A one-dimensional cluster A₂B₂C with contact forces

The real line holds two bosons A of mass 3, two bosons B of mass 1 and one particle C of mass 1. H = Σpᵢ²/2mᵢ + Σgᵢⱼδ(xᵢ − xⱼ) over ten pairs (ħ = 1), where g(AA) = −3, g(AB) = −2, g(AC) = −1, g(BB) = −3 and g(BC) = 0. Is A₂B₂C stable, and where is the bottom E of its spectrum?

Decimal bounds, including those on the margin of stability, are rounded outwards (lower ones down, upper ones up). Percentages come from the printed bounds.

A pair of reduced mass μ has the cusp exp(−κ|x|), with κ = −μg: κ(AA) = 3 × 3/2 = 9/2, κ(AB) = 2 × 3/4 = 3/2, κ(AC) = 1 × 3/4 = 3/4, κ(BB) = 3 × 1/2 = 3/2 and κ(BC) = 0 × 1/2 = 0. So A₂ is bound at −½ × 9/2 × 3 = −27/4, AB is bound at −½ × 3/2 × 2 = −3/2, AC is bound at −½ × 3/4 × 1 = −3/8 and B₂ is bound at −½ × 3/2 × 3 = −9/4.

Hall–Post: the internal kinetic energy is the sum of the pairs' relative ones with weights (mᵢ + mⱼ)/9, and each weight divides that pair's energy. That gives E ≥ −(27/4)/(2/3) − 4 × (3/2)/(4/9) − 2 × (3/8)/(4/9) − (9/4)/(2/9) = −567/16 = −35.4375.

Barta: E is at least the least Hψ/ψ of any positive ψ. The product ψ of the ten cusps cancels every δ, and decays in each gap at the rate a = Σκ of the pairs spanning it. With vᵢ = −∂ᵢ ln ψ/mᵢ, the 16 orderings up to reflection have
ordering | a | v | Hψ/ψ = −Σ½mv² | probability
AABBC | 33/4, 15/2, 6, 3/2 | −11/4, 1/4, 3/2, 9/2, 3/2 | −381/16 | 0.1141
AABCB | 33/4, 15/2, 6, 9/2 | −11/4, 1/4, 3/2, 3/2, 9/2 | −381/16 | 0.0380
AACBB | 33/4, 15/2, 6, 9/2 | −11/4, 1/4, 3/2, 3/2, 9/2 | −381/16 | 0.0380
ABABC | 33/4, 39/4, 6, 3/2 | −11/4, −3/2, 5/4, 9/2, 3/2 | −417/16 | 0.0878
ABACB | 33/4, 39/4, 6, 9/2 | −11/4, −3/2, 5/4, 3/2, 9/2 | −417/16 | 0.0293
ABBAC | 33/4, 39/4, 33/4, 3/2 | −11/4, −3/2, 3/2, 9/4, 3/2 | −357/16 | 0.0639
ABBCA | 33/4, 39/4, 33/4, 33/4 | −11/4, −3/2, 3/2, 0, 11/4 | −399/16 | 0.0116
ABCAB | 33/4, 39/4, 39/4, 9/2 | −11/4, −3/2, 0, 7/4, 9/2 | −435/16 | 0.0180
ABCBA | 33/4, 39/4, 39/4, 33/4 | −11/4, −3/2, 0, 3/2, 11/4 | −399/16 | 0.0049
ACABB | 33/4, 33/4, 6, 9/2 | −11/4, 0, 3/4, 3/2, 9/2 | −375/16 | 0.0346
ACBAB | 33/4, 33/4, 39/4, 9/2 | −11/4, 0, −3/2, 7/4, 9/2 | −435/16 | 0.0213
BAABC | 9/2, 39/4, 6, 3/2 | −9/2, −7/4, 5/4, 9/2, 3/2 | −453/16 | 0.1610
BAACB | 9/2, 39/4, 6, 9/2 | −9/2, −7/4, 5/4, 3/2, 9/2 | −453/16 | 0.0537
BABAC | 9/2, 39/4, 33/4, 3/2 | −9/2, −7/4, 3/2, 9/4, 3/2 | −393/16 | 0.1171
BACAB | 9/2, 39/4, 39/4, 9/2 | −9/2, −7/4, 0, 7/4, 9/2 | −471/16 | 0.0165
BBAAC | 9/2, 6, 33/4, 3/2 | −9/2, −3/2, −3/4, 9/4, 3/2 | −333/16 | 0.1902
The least value, in BACAB, proves E ≥ −471/16 = −29.4375. The probabilities go as 1/Πa, halved for ABCBA and BACAB with no separate mirror image, and averaging with their unrounded values gives E ≤ −24.6941.

The v need not be a gradient. Squaring ∂ᵢ + mᵢvᵢ proves E ≥ −max Σ½mv² whenever the separation speeds of two neighbours, before and after their exchange, add up to at least −2g: 6 for AA, 4 for AB, 2 for AC, 6 for BB and 0 for BC. The optimum rounds to this, with v reversed and negated in mirror images.
ordering | v | Σ½mv²
AABBC | −2.79, 0.21, 1.59, 4.59, 1.59 | 24.80445
AABCB | −2.81, 0.19, 1.83, 1.51, 4.51 | 24.88285
AACBB | −2.78, 0.22, 1.35, 1.67, 4.67 | 24.87535
ABABC | −2.77, −1.33, 1.29, 4.21, 1.55 | 24.95325
ABACB | −2.78, −1.15, 1.21, 1.6, 4.26 | 24.8038
ABBAC | −2.86, −1.68, 1.32, 2.4, 1.78 | 24.776
ABBCA | −2.77, −1.49, 1.51, 0.1, 2.72 | 24.86205
ABCAB | −2.7, −1.15, 0.04, 1.65, 4.3 | 24.9258
ABCBA | −2.76, −1.41, 0, 1.41, 2.76 | 24.8409
ACABB | −2.75, −0.23, 0.64, 1.76, 4.76 | 24.8622
ACBAB | −2.65, −0.06, −1.25, 1.63, 4.35 | 24.7634
BAABC | −4.26, −1.7, 1.3, 3.94, 1.52 | 24.8608
BAACB | −4.12, −1.75, 1.25, 1.61, 4.03 | 24.8412
BABAC | −4.53, −1.71, 0.97, 2.33, 1.74 | 24.7742
BACAB | −4.09, −1.64, 0, 1.64, 4.09 | 24.7969
BBAAC | −4.97, −1.97, −0.65, 2.35, 1.83 | 24.88285
In BAABC, for instance, BA has 2.56 + 1.44 = 4 with ABABC, AA has 2 × 3 = 6, AB has 2.64 + 1.36 = 4 with BABAC and BC has −2.42 + 2.42 = 0 with BAACB. Hence E ≥ −24.95325.

For an upper bound, let the rate in a gap depend freely on the two groups that it separates: a = 8.3 for A–AB₂C, 4.5 for B–A₂BC, 1.7 for C–A₂B₂, 7.6 for A₂–B₂C, 9.7 for AB–ABC, 8.6 for AC–AB₂, 6.4 for B₂–A₂C and 5.9 for BC–A₂B.
ordering | probability, rounded to sum to 1 | v | Σ½mv² | contacts Σga
AABBC | 0.1131 | −83/30, 7/30, 1.7, 4.2, 1.7 | 23.27 | −24.9 − 15.2 − 17.7 = −57.8
AABCB | 0.0427 | −83/30, 7/30, 1.7, 1.4, 4.5 | 24.11 | −24.9 − 15.2 = −40.1
AACBB | 0.0394 | −83/30, 7/30, 1.2, 1.9, 4.5 | 24.21 | −24.9 − 7.6 − 13.5 = −46
ABABC | 0.0886 | −83/30, −1.4, 19/15, 4.2, 1.7 | 25.13 | −16.6 − 19.4 − 11.8 = −47.8
ABACB | 0.0335 | −83/30, −1.4, 19/15, 1.4, 4.5 | 25.97 | −16.6 − 19.4 − 5.9 = −41.9
ABBAC | 0.0608 | −83/30, −1.4, 1.1, 2.3, 1.7 | 22.45 | −16.6 − 29.1 − 17.2 − 1.7 = −64.6
ABBCA | 0.0124 | −83/30, −1.4, 1.1, 0.3, 83/30 | 24.59 | −16.6 − 29.1 − 8.3 = −54
ABCAB | 0.0203 | −83/30, −1.4, 0, 26/15, 4.5 | 27.09 | −16.6 − 9.7 − 9 = −35.3
ABCBA | 0.0055 | −83/30, −1.4, 0, 1.4, 83/30 | 24.92 | −16.6 − 16.6 = −33.2
ACABB | 0.0348 | −83/30, −0.3, 11/15, 1.9, 4.5 | 24.26 | −8.3 − 8.6 − 12.8 − 13.5 = −43.2
ACBAB | 0.0230 | −83/30, −0.3, −1.1, 26/15, 4.5 | 26.76 | −8.3 − 19.4 − 9 = −36.7
BAABC | 0.1634 | −4.5, −26/15, 19/15, 4.2, 1.7 | 27.30 | −9 − 29.1 − 11.8 = −49.9
BAACB | 0.0617 | −4.5, −26/15, 19/15, 1.4, 4.5 | 28.14 | −9 − 29.1 − 5.9 = −44
BABAC | 0.1121 | −4.5, −26/15, 1.1, 2.3, 1.7 | 24.62 | −9 − 19.4 − 17.2 − 1.7 = −47.3
BACAB | 0.0188 | −4.5, −26/15, 0, 26/15, 4.5 | 29.26 | −9 − 9.7 − 9.7 − 9 = −37.4
BBAAC | 0.1699 | −4.5, −1.9, −11/15, 2.3, 1.7 | 22.12 | −13.5 − 12.8 − 25.8 − 1.7 = −53.8
The unrounded entries give E ≤ −24.7637, and sums of 3, 8 and 24 such functions, with identical particles told apart and then symmetrized, give −24.7812, −24.7977 and −24.8018 (1.7 s).

Against E ≤ −24.8018, relative gaps are 43% for Hall–Post, 19% for Barta and 0.18% for the unrounded v, whose bound is −24.8476 (30 ms). Uncertified, the optimum's multipliers (and the trial state) give probability 0.177 (0.168) to BAABC, 0.155 (0.164) to BBAAC and 0.113 (0.114) to AABBC, the trial state's three likeliest orderings, while ⟨δ⟩ is 5.25 (5.25) for AA, 2.93 (2.93) for AB, 1.44 (1.44) for AC, 2.53 (2.50) for BB and 1.13 (1.15) for BC.

The same bound on the fragments gives thresholds of at least −23.3153 for C + A₂B₂, at least −13.4989 for B + A₂BC, −12 for BC + A₂B, at least −10.4600 for B₂ + A₂C, at least −9.0001 for A₂ + B₂C, at least −7.4901 for A + AB₂C, at least −7.4590 for AC + AB₂ and at least −3.3946 for AB + ABC. So A₂B₂C is stable, by at least 1.4865, or about 6.0% of |E|.